Where are the electrons of Md¹⁰⁺?

The mendelevium ion Md¹⁰⁺ has 91 electrons and a fixed nucleus, with H = Σᵢ(−½∇ᵢ² − 101/rᵢ) + W (continuum, nonrelativistic, atomic units), where W sums 1/rᵢⱼ over 4095 pairs. Let n count the electrons within R of the nucleus. Bound ⟨n⟩ in an exact ground state, of energy E, for R = 0.02, 0.067, 0.17, 0.46 and 1.6 bohr.

Bounds are rounded outwards (lower ones down, upper ones up). The gap and percentages come from the printed numbers.

The Hartree–Fock determinant [Xe] 4f¹⁴ 5d¹⁰ 5f¹¹ 6s² ⁴I° gives E ≤ −32004. So for any number t, a lower bound L on H + tn gives, in the ground state, t⟨n⟩ ≥ L − E ≥ L + 32004. Smearing the 91 electrons to Gaussians of width s lowers their repulsion, and their difference from a screening charge (charges q shaped like exp(−r²/a²)) has a positive Coulomb energy. Dropping that square gives Onsager's inequality W ≥ Σᵢu(rᵢ) − D, with u(r) = maxₛ[Σq erf(r/√(a² + s²))/r − 1/(√(2π)s)] and D = ΣΣqq′/√(π(a² + a′²)). That leaves independent electrons, whose lowest levels we add up. At t = 0, (q, a) = (3.4, 0.02), (13.6, 0.071), (35.2, 0.21), (38.1, 0.62) gives D ≤ 11826.37 (the unrounded sum of self-energies near 231, 1039, 2354, 934 and cross terms near 707, 640, 236, 2437, 937, 2312). At a few radii, with one term for each Gaussian and the smeared electron's self-energy last, adding the terms as rounded:

r | best s | u(r) | screened charge 101 − ru
0.01 | 0.011 | 158 + 212 + 189 + 69 − 36 = 592 | 95.1
0.03 | 0.016 | 102 + 199 + 187 + 69 − 25 = 532 | 85.0
0.1 | 0.034 | 34.0 + 126.2 + 173.8 + 68.6 − 11.7 = 390.9 | 61.9
0.3 | 0.082 | 11.3 + 45.3 + 110.3 + 63.8 − 4.9 = 225.8 | 33.3
1 | 0.29 | 3.40 + 13.60 + 35.20 + 36.62 − 1.38 = 87.44 | 13.6
3 | 1.2 | 1.13 + 4.53 + 11.73 + 12.68 − 0.33 = 29.74 | 11.8

Lower bounds on the filled levels of −½∇² − 101/r + u are 1s² −4523.37, 2s² −810.74, 2p⁶ −789.32, 3s² −217.23, 3p⁶ −206.03, 3d¹⁰ −184.50, 4s² −62.78, 4p⁶ −57.31, 4d¹⁰ −46.88, 4f¹⁴ −32.25, 5s² −18.82, 5p⁶ −16.51, 5d¹⁰ −12.33, 6s² −7.31, 5f¹¹ −7.16, so E ≥ −20662.88 − 11826.37 ≥ −32490. That gap, 486 or 1.5% of the upper bound's size, gets divided by t, so t can't be small, while a large t distorts the atom.

The term tn is a barrier of radius R for t > 0, which bounds the count from below, and a well for t < 0, which bounds it from above. The screening is refitted each time. The table has the best t tried from a round series, and, if that gives information, a smaller and a larger one.

R | t | L | count
0.02 | 1000 | −30546 | ≥ 1.4
0.02 | 2000 | −28794 | ≥ 1.6
0.02 | 5000 | −24951 | ≥ 1.4
0.02 | −1000 | −34643 | ≤ 2.7
0.02 | −2000 | −37048 | ≤ 2.6
0.02 | −5000 | −46558 | ≤ 3.0
0.067 | 200 | −30554 | ≥ 7.2
0.067 | 500 | −27999 | ≥ 8.0
0.067 | 1000 | −24916 | ≥ 7.0
0.067 | −200 | −34626 | ≤ 13.2
0.067 | −500 | −38282 | ≤ 12.6
0.067 | −1000 | −45720 | ≤ 13.8
0.17 | 70 | −30601 | ≥ 20.0
0.17 | 150 | −28646 | ≥ 22.3
0.17 | 300 | −25820 | ≥ 20.6
0.17 | −70 | −34560 | ≤ 36.6
0.17 | −150 | −37212 | ≤ 34.8
0.17 | −300 | −42991 | ≤ 36.7
0.46 | 30 | −30731 | ≥ 42.4
0.46 | 70 | −28726 | ≥ 46.8
0.46 | 150 | −26013 | ≥ 39.9
0.46 | −20 | −33726 | ≤ 86.1
0.46 | −50 | −35736 | ≤ 74.7
0.46 | −100 | −39737 | ≤ 77.4
1.6 | 20 | −30864 | ≥ 57.0
1.6 | 50 | −28937 | ≥ 61.3
1.6 | 100 | −26250 | ≥ 57.5
1.6 | −700 | −96185 | ≤ 91.7 (no information)

For the barrier of height 2000 and radius 0.02, (q, a) = (3, 0.022), (13.8, 0.072), (34.8, 0.21), (38.9, 0.61) gives D ≤ 11697.70 and, per electron, the lower bounds 1s² −3140.49, 2p⁶ −726.22, 2s² −699.13, 3s² −192.54, 3p⁶ −189.75, 3d¹⁰ −186.01, 4s² −55.57, 4p⁶ −52.35, 4d¹⁰ −46.82, 4f¹⁴ −32.20, 5s² −16.50, 5p⁶ −14.88, 5d¹⁰ −11.99, 5f¹³ −6.85, so H + tn ≥ −17095.71 − 11697.70 ≥ −28794. Hence ⟨n⟩ ≥ (−28794 + 32004)/2000 ≥ 1.6.

For the well of depth 2000 and radius 0.02, (q, a) = (4.3, 0.019), (13.4, 0.071), (35.3, 0.21), (37.6, 0.63) gives D ≤ 12205.76 and, per electron, the lower bounds 1s² −6094.68, 2p⁶ −911.70, 2s² −881.07, 3p⁶ −233.33, 3s² −231.00, 3d¹⁰ −179.66, 4s² −66.25, 4p⁶ −64.44, 4d¹⁰ −45.38, 4f¹⁴ −30.77, 5s² −19.68, 5p⁶ −18.33, 5d¹⁰ −11.86, 6s² −7.38, 5f¹¹ −6.78, so H + tn ≥ −24841.28 − 12205.76 ≥ −37048. Hence ⟨n⟩ ≤ (−37048 + 32004)/(−2000) ≤ 2.6.

Taking the best rows, and that the count lies between 0 and 91:

R | subshells with ⟨r⟩ < R | determinant's count | certified count | enclosed charge 101 − ⟨n⟩
0.02 | 1s | 2.0 | 1.6 to 2.6 | 98.4 to 99.4
0.067 | 1s 2s 2p | 10.1 | 8.0 to 12.6 | 88.4 to 93.0
0.17 | 1s 2s 2p 3s 3p 3d | 27.8 | 22.3 to 34.8 | 66.2 to 78.7
0.46 | 1s 2s 2p 3s 3p 3d 4s 4p 4d 4f | 59.9 | 46.8 to 74.7 | 26.3 to 54.2
1.6 | 1s 2s 2p 3s 3p 3d 4s 4p 4d 4f 5s 5p 5d 5f 6s | 90.1 | 61.3 to 91.0 | 10.0 to 39.7

The intervals span 50%, 46%, 45%, 47% and 33% of the determinant's counts. On average at most 29.7 electrons lie beyond 1.6 bohr.